Weighted clusters for the spin-1/2 Heisenberg model in a field on the checkerboard lattice, J = (1, 1), h = 0.8

Spins 1/2 sit on the infinite checkerboard lattice (a square lattice with both diagonals in every other square). Its 2D cell has two sites (A1, A2), and A2(1,0) is A2 shifted by (1,0) cells. Each cell's six bonds form two symmetry classes:
class 1, J₁ = 1: A1–A2, A1–A2(1,0), A1–A2(0,1), A1–A2(1,1) (making a connected net)
class 2, J₂ = 1: A1–A1(0,1), A2–A2(1,0) (making chains)
H = Σ J Sᵢ·Sⱼ − h Σ Sᶻᵢ counts each bond once, with h = 0.8 and ħ = 1. Bound the ground-state energy per site, e.

Bounds are rounded outwards (lower ones down, upper ones up), and a tiny safety margin can shift even round values. Unless stated otherwise, gaps and percentages come from the printed numbers.

Let c₁, c₂ be the means of ⟨S·S⟩ over each class and m that of ⟨Sᶻ⟩ over the sites. Then e = 2c₁ + c₂ − 0.8 m. Let each bond take the field (2/15)|J| from each end. One bond splits by its total Sᶻ, with levels −0.75, 0.25, 7/60, 23/60. Term by term, e ≥ −3 × 0.75 = −2.2500.

Any state bounds e from above. These repeat a unit along the given cell vectors, perhaps with commuting or disjoint gates on top, so that interval arithmetic can evaluate them on the infinite lattice.
optimized unit | repeated by | e ≤
two unentangled spins | (1,0) (0,1) | −0.29 + 10⁻⁶
two spins with 6 commuting gates exp(−iθSᶻSᶻ), one a bond, in local axes | (1,0) (0,1) | −0.4584
one 16-site cluster | (2,−2) (1,3) | −0.4884
one 16-site cluster joined by three 4-site gates | (2,−2) (1,3) | −0.5075

For Anderson's cluster bound, spread one cell's total couplings, 4 for c₁, 2 for c₂ and −1.6 for m, over the matching terms in a cluster, to make an operator W. Averaged over its symmetry copies, ⟨W⟩ = 2e in the ground state, so e ≥ λ/2 for its lowest eigenvalue λ. The weights can be tuned, and other terms added with weights that cancel over equivalent places, since neither changes that average. These are six of 50 clusters tried with tuned weights, each the best trade-off of bound and simplicity in its size range, except V, picked as a weaker contrast:
I, a tetrahedron: A1, A2, A1(0,−1), A2(1,0)
II, A1 with its six neighbours: A1, A1(0,1), A1(0,−1), A2, A2(1,0), A2(0,1), A2(1,1)
III, A1 with its six neighbours and two further sites: A1, A1(0,1), A1(0,−1), A2, A2(1,0), A2(0,1), A2(1,1), A1(1,0), A1(−1,0)
IV, a class-1 square with its eight neighbours: A1, A2, A1(−1,0), A2(0,1), A1(0,1), A1(0,−1), A2(1,0), A2(−1,0), A1(−1,1), A1(−1,−1), A2(1,1), A2(−1,1)
V, a tetrahedron with eight of its twelve neighbours: A1, A2, A1(0,−1), A2(1,0), A1(1,0), A1(−1,0), A2(0,1), A2(0,−1), A1(1,−1), A1(−1,−1), A2(1,1), A2(1,−1)
VI, a class-1 square with its eight neighbours and two further sites: A1, A2, A1(−1,0), A2(0,1), A1(0,−1), A1(−1,−1), A2(1,0), A2(−1,0), A1(0,1), A1(−1,1), A2(1,1), A2(−1,1), A1(1,0), A1(−2,0)

The table has certified lower bounds on e, with the number of free weights in brackets. The gap is from a row's best bound to the best trial state's energy, relative to that energy's magnitude, 0.5075.
cluster | sites | bonds by class | equal weights | tuned weights | added pair terms | added three-site terms | gap | seconds
I | 4 | 4+2 | −0.7501 | none free | none free | none free | 48% | <0.1
II | 7 | 8+4 | −0.6822 | −0.5997 (4) | −0.5972 (8) | −0.5947 (15) | 17% | 0.9
III | 9 | 12+4 | −0.8557 | −0.5997 (6) | −0.5964 (18) | −0.5933 (56) | 17% | 3
IV | 12 | 16+8 | −0.6552 | −0.5795 (3) | −0.5791 (11) | −0.5729 (41) | 13% | 7
V | 12 | 16+6 | −0.8193 | −0.7501 (4) | −0.7501 (12) | −0.7501 (42) | 48% | 4
VI | 14 | 20+8 | −0.7380 | −0.5793 (9) | −0.5783 (43) | not run | 14% | 20
On IV, tuned weights close 51% of the gap from −0.6552, added pair terms 0.27% and added three-site terms 4.2%. The 9 sites of III beat the 12 of V by 0.1568.

Number the sites of IV from 1 to 12. Each row's terms share its weight evenly.
for | terms | equal weight | mean in a ground state of that W | tuned weight
c₁ | 1–2, 1–4, 2–3, 3–4 | 1 | 0.127 | 1.515
c₁ | 1–7, 1–11, 2–6, 2–10, 3–8, 3–12, 4–5, 4–9 | 2 | −0.355 | 1.954
c₁ | 5–11, 6–7, 8–10, 9–12 | 1 | 0.250 | 0.531
c₂ | 1–5, 1–6, 2–7, 2–8, 3–9, 3–10, 4–11, 4–12 | 2 | −0.355 | 2
m | 1, 2, 3, 4 | −8/15 | −0.243 | −1.026
m | 5, 6, 7, 8, 9, 10, 11, 12 | −16/15 | 0.371 | −0.574
Equal weights let c₁ be −0.355 on 1–7 but 0.250 on the equivalent 5–11. Tuning gives these two terms the weights 0.24 and 0.13, and both means become −0.138 in a mixture of the tuned W's lowest states. For total Sᶻ = 0, 1, 2, 3, 4, W's lowest levels are −1.1589, −1.1586, −1.1591, −1.0570, −0.9588, and no other sector goes below the least of them. With these rounded weights, interval Cholesky factorization proves W ≥ −1.1591, so e ≥ −0.5796. The table's −0.5795 comes from a separate certificate, with the weights tuned to seven decimals.

That optimum still tells apart operators that the lattice makes equivalent. Added terms equalize the sets (a) and (b) in turn, each the best of up to four tried, using three of the eight further free weights.
set | added terms | mean just before its turn | weight
(a) | SˣSˣ + SʸSʸ on 1–2, 1–4, 2–3, 3–4 | −0.094 | 0.131
(a) | SˣSˣ + SʸSʸ on 1–7, 1–11, 2–6, 2–10, 3–8, 3–12, 4–5, 4–9 | −0.093 | −0.026
(a) | SˣSˣ + SʸSʸ on 5–11, 6–7, 8–10, 9–12 | −0.104 | −0.105
(b) | Sᶻ₁Sᶻ₈, Sᶻ₁Sᶻ₁₂, Sᶻ₃Sᶻ₇, Sᶻ₃Sᶻ₁₁, Sᶻ₂Sᶻ₅, Sᶻ₄Sᶻ₆, Sᶻ₂Sᶻ₉, Sᶻ₄Sᶻ₁₀ | 0.022 | 0.045
(b) | Sᶻ₅Sᶻ₇, Sᶻ₅Sᶻ₁₂, Sᶻ₆Sᶻ₈, Sᶻ₆Sᶻ₁₁, Sᶻ₈Sᶻ₉, Sᶻ₉Sᶻ₁₁, Sᶻ₇Sᶻ₁₀, Sᶻ₁₀Sᶻ₁₂ | 0.009 | −0.045
The six earlier weights are now 1.422, 1.973, 0.605, 2, −1.013, −0.587. With this rounding, W ≥ −1.1583, so e ≥ −0.5792, a gain of 0.0004. With unrounded weights, the two steps bring 59% and 41% of the gain. The table's −0.5791 comes from a separate certificate, with all eleven free weights tuned to seven decimals.

The best lower bound is the table's entry for IV with added three-site terms, whose certificate isn't printed. So −0.5729 ≤ e ≤ −0.5075, which is 0.2175 to 0.2829 below the unentangled state's −0.29. Diagonalizing 16 sites with periods (2,2) (2,−2) gives an uncertified −0.5506.
uncertified mean | optimum of cluster IV | best trial state | difference × coefficient in e
c₁ | −0.1123 | −0.2378 | −0.2510
c₂ | −0.3095 | 0.0077 | 0.3172
m | 0.0485 | 0.0496 | −0.0009
The last column adds up to 0.0653, which differs from cluster IV's gap of 0.0654 owing to rounding.

Retuning cluster IV, without added terms, at other values of h gives these bounds, beside its uncertified means:
h | e ≥ | c₁ | c₂ | m
0.2 | −0.5631 | −0.18 | −0.19 | 0.01
0.4 | −0.5661 | −0.18 | −0.21 | 0.02
0.6 | −0.5713 | −0.16 | −0.23 | 0.03
1 | −0.5914 | −0.11 | −0.31 | 0.07
1.2 | −0.6089 | −0.07 | −0.35 | 0.10
1.6 | −0.6609 | −0.08 | −0.28 | 0.14
Used as a trial state at another h, the original ground state has energy e + (−m)(h − 0.8), which can't be below that row's bound. Since e ≤ −0.5075, h = 1.6 gives m ≤ (−0.6609 + 0.5075)/(−0.8) ≤ 0.192 and h = 0.2 gives m ≥ (−0.5631 + 0.5075)/0.6 ≥ −0.093.